Three proposed lower bounds for one electron and charges 1 and 3/4 at R = 4.2

In atomic units and in the continuum, h = −∇²/2 − 1/r₁ − 3/(4r₂), with the centres fixed 4.2 apart. E is its lowest level.
Test these claims.
(a) The first atom has at least −1/2, and by Newton's theorem its cloud feels at most (3/4)/4.2 from the other centre, so E ≥ −1/2 − (3/4)/4.2.
(b) The 1s orbital of the first centre is that atom's exact ground state, so perturbing it to first order gives E ≥ −1/2 − (3/4)·(1 − 5.2·e^(−8.4))/4.2.
(c) exp(−r₁ − 3r₂/4) has the local energy −25/32 − (3/4)·cos θ, with θ the angle at the electron. Where r₁ = r₂ = 4.2, θ = 60°, and the electron is mostly closer, so E ≥ −25/32 − 3/8.

Final and intermediate bounds are rounded outwards (lower ones down, upper ones up) unless marked otherwise, with their coefficients and those of P rounded in the safe direction. The gap comes from the printed bounds.

1. A bound that holds. Put ξ = (r₁ + r₂)/4.2, η = (r₂ − r₁)/4.2, x = (1 − η)/2 and ψ = (ξ + c)^σ·e^(βη − pξ)P(x), with σ = 7.35/(2p) − 1. Then hψ/ψ + 2p²/4.2² = (GP/P − f)/(2r₁r₂), where y = 1/(ξ + c),
f = σ[2pc + σ + 1 − 2(p(c² − 1) + cσ)y + (σ − 1)(c² − 1)y²] and GP = x(1 − x)(4(p² − β²)P + 4βP′ − P″) + (1 − 2x)((2β − 1.05)P − P′).
By Barta's inequality, P > 0 and GP ≥ P·max f prove that h is at least −2p²/R², with R the distance between the centres. P comes from the power series, and a polynomial is nonnegative on [0, 1] if its coefficients' running sums are.
At p = 2.6, σ = 7.35/5.2 − 1 ≈ 0.41346, and c = 0.9 gives f ≤ 2.520 + 0.101y + 0.047y² ≤ 2.587 for 0 < y ≤ 1/1.9.
With β = 1.4, P = 1 − 0.9x + 2.4x² + 1.2x³ + 3.8x⁴ + 4.4x⁵ + 5.6x⁶ has GP − 2.587P = 0.063 + 0.0133x + 0.1812x² + 0.8356x³ + 0.5394x⁴ + 1.4172x⁵ + 291.5928x⁶ − 184.72x⁷ − 107.52x⁸, with running sums 0.063, 0.0763, 0.2575, 1.0931, 1.6325, 3.0497, 294.6425, 109.9225, 2.4025.
So E ≥ −2·2.6²/4.2² = −338/441 ≥ −0.7665.

2. A trial state. Take e^(−2.25ξ)Y with Y = 1 + 1.2η + 1.5η² + η³ + 0.6η⁴. The volume element is (ξ² − η²)dξ dη. So for charges Z₁ and Z₂ and a decay rate w in ξ, ⟨h⟩ = 2⟨w²(ξ² − 1) + (1 − η²)Y′²/Y² − R(Z₁ + Z₂)ξ − R(Z₁ − Z₂)η⟩/(R²⟨ξ² − η²⟩), with separate averages over ξ and η. The weight e^(−4.5ξ) on ξ > 1 gives ⟨ξ⟩ = 11/9 and ⟨ξ²⟩ = 125/81. Also
Y² = 1 + 2.4η + 4.44η² + 5.6η³ + 5.85η⁴ + 4.44η⁵ + 2.8η⁶ + 1.2η⁷ + 0.36η⁸ and (1 − η²)Y′² = 1.44 + 7.2η + 14.76η² + 16.56η³ + 7.2η⁴ − 9.36η⁵ − 17.64η⁶ − 14.4η⁷ − 5.76η⁸.
The weight Y² has mean 4.09 on |η| < 1, and gives ⟨η⟩ = 5644/8589, ⟨η²⟩ ≈ 0.58701 and ⟨(1 − η²)Y′²/Y²⟩ = 464/409. So
⟨h⟩ ≈ 2(2.25²·0.5432 + 1.1345 − 7.35·1.2222 − 1.05·0.65712)/(4.2²(1.5432 − 0.58701)), and ⟨h⟩ ≤ −0.6863.

3. The claims.
(a) comes to −0.6786 (rounded down), and is false: the trial state lies at least 0.0077 below it. Newton's theorem needs a spherical cloud, and the electron can move towards the other centre.
(b) comes to −0.6784 (rounded down), and is false: the trial state lies at least 0.0079 below it. E is concave in the second charge, so its tangent is an upper bound.
(c) comes to −1.1562 (rounded up). That's true, as E ≥ −0.7665, but the argument fails. Barta's bound needs the least local energy anywhere, however unlikely the place. On the axis beyond either centre θ = 0, which gives −49/32.

Result: −0.7665 ≤ E ≤ −0.6863. The gap is 11.7% of the trial state's total binding, 0.6863.